How much frustration a ferromagnet on the line graph of the sodalite net survives, J = (−1, J₂)

Spins 1/2 sit on the infinite line graph of the sodalite net (a site on each of its bonds, with two sites joined if those bonds meet). Its 3D cell has twelve sites (A1 to A12), and A6(1,0,0) is A6 shifted by (1,0,0) cells. Each cell's 36 bonds form two symmetry classes:
class 1, J₁ = −1: A1–A3, A1–A5, A1–A6, A1–A10, A2–A3, A2–A7, A2–A10, A2–A11, A3–A6(1,0,0), A3–A7(0,−1,0), A4–A7, A4–A8, A4–A9, A4–A11, A5–A9(0,−1,0), A5–A10(0,0,1), A5–A12, A6–A8(−1,−1,−1), A6–A12, A7–A8(0,0,−1), A8–A12, A9–A11(−1,0,0), A9–A12, A10–A11(−1,−1,−1) (making a connected net)
class 2, J₂ > 0: A1–A2, A1–A12, A2–A4, A3–A8(0,−1,−1), A3–A10, A4–A12, A5–A6, A5–A11(−1,−1,0), A6–A7(−1,−1,0), A7–A11, A8–A9, A9–A10(0,1,1) (making squares)
H = Σ J Sᵢ·Sⱼ counts each bond once, with ħ = 1. Bound J₂*, the largest J₂ at which the fully polarized state is a ground state.

Bounds are rounded outwards (lower ones down, upper ones up), and a tiny safety margin can shift even round values. Gaps and percentages come from the printed bounds.

Let p₁, p₂ average the singlet projector Π = 1/4 − S·S by class. A cell's energy exceeds the polarized state's by 24p₁ − 12J₂p₂. Three spins obey aΠ₁₂ + bΠ₂₃ ≥ Π₁₃/(1/a + 1/b) for a, b > 0, like conductances in series. The path A1–A10–A2 spans a class-2 bond. Sharing each ferromagnetic coupling among that path's symmetry copies gives 1 to each of its two class-1 bonds. So J₂* ≥ 1/(2 × 1) = 1/2.

To test magnons of long wavelength, tilt the spins by small angles proportional to u = 0, 0, 0, 0, 0, 0, 0, 0, 0, 0, 0, 0 on A1, A2, A3, A4, A5, A6, A7, A8, A9, A10, A11, A12, growing by 0, 1 and 0 per cell along the axes. A bond's Π is then proportional to (Δu)², and by class Σ(Δu)² is 4 × 1² = 4 and 4 × 1² = 4. So J₂* ≤ 4/4 = 1.

Each of these optimized states lies below the polarized one for J₂ over its entry, by interval arithmetic.
state | J₂* ≤
two magnons over 3000 nearby relative positions, with Bloch phases (180°, 180°, 180°) per cell | 0.784
three magnons over 9000 nearby relative positions, with Bloch phases (0°, 0°, 0°) per cell | 0.761
four magnons over 12000 nearby relative positions, with Bloch phases (180°, 180°, 180°) per cell | 0.767
one 16-site and one 8-site cluster, repeated by (1,1,0) (1,0,1) (0,1,1), with p₂ = 0.75 | 0.661
one 12-site cluster joined by three 4-site gates, repeated by (1,0,0) (0,1,0) (0,0,1), with p₂ = 0.74 | 0.660

Spread the coefficients of 24p₁ − 12J₂p₂ over a cluster to make an operator W, perhaps with added terms whose weights cancel over equivalent places. If W ≥ 0, then summing its symmetry copies shows that no state lies below the polarized one, so J₂* ≥ J₂. Here are six of 44 clusters tried with tuned weights, each the best trade-off of bound and simplicity in its size range, except V, picked as a weaker contrast:
I, a triangle: A1, A2, A10
II, A1 with its six neighbours: A1, A2, A12, A3, A5, A6, A10
III, a class-1 bond with its eight neighbours: A1, A3, A12, A8(0,−1,−1), A5, A7(0,−1,0), A6, A6(1,0,0), A2, A10
IV, a tetrahedron with nine of its twelve neighbours: A1, A2, A3, A10, A8(0,−1,−1), A6(1,0,0), A7(0,−1,0), A4, A12, A5, A11, A6, A7
V, A1 with its six neighbours and six further sites: A1, A2, A12, A3, A5, A6, A10, A7(0,−1,0), A9(0,−1,0), A8(−1,−1,−1), A11(−1,−1,−1), A4(0,−1,0), A4(−1,−1,−1)
VI, a class-1 hexagon with eight of its twelve neighbours: A1, A3, A7(0,−1,0), A4(0,−1,0), A9(0,−1,0), A5, A2, A6(1,0,0), A10, A8(0,−1,−1), A6, A2(0,−1,0), A12, A11(0,−1,0)
The table has the best J₂ at which a search by Newton's method certified each, to 0.001, with the number of free weights in brackets.
cluster | sites | equal weights | tuned weights | added pair terms | added four-site terms | gap relative to 0.660 | seconds
I | 3 | 0.499 | none free | none free | not run | 24% | <0.1
II | 7 | 0.564 | 0.574 (2) | none free | none free | 13% | 0.2
III | 10 | 0.553 | 0.586 (8) | 0.588 (13) | 0.598 (85) | 9.4% | 7
IV | 13 | 0.281 | 0.596 (13) | 0.597 (29) | not run | 9.5% | 39
V | 13 | 0.322 | 0.574 (4) | 0.578 (12) | not run | 12% | 14
VI | 14 | 0.536 | 0.593 (11) | 0.595 (35) | not run | 9.8% | 30

At J₂ = 0.59, number the sites of IV from 1 to 13 and share out these weights evenly:
Π, class 1, total 24: 6.03 over 1–3, 2–3; 5.4 over 1–4, 2–4; 3.2 over 1–10, 2–11; 3.19 over 1–12, 2–13; 2.34 over 3–6, 3–7; 0.66 over 5–6, 5–7; 1.59 over 8–11, 9–10; 1.59 over 8–13, 9–12
Π, class 2, total −7.08: −2.06 over 1–2; −1.97 over 1–9, 2–8; −1.4 over 3–4; −0.41 over 3–5; −0.4 over 6–7; 0.01 over 8–9; −0.85 over 10–12, 11–13
Interval Cholesky factorization proves W ≥ 0.033 outside the polarized multiplet, where it vanishes, so J₂* ≥ 0.59. The table's 0.596 comes from a separate certificate at that J₂, with the weights tuned to seven decimals.

The best lower bound is the table's entry for III with added four-site terms, whose certificate isn't printed. So 0.598 ≤ J₂* ≤ 0.660. Cluster III closes 61% of the distance from 0.5 to 0.660. The softest single magnon found would put the threshold at 1.000, which the state of one 12-site cluster joined by three 4-site gates proves too high by at least 0.340.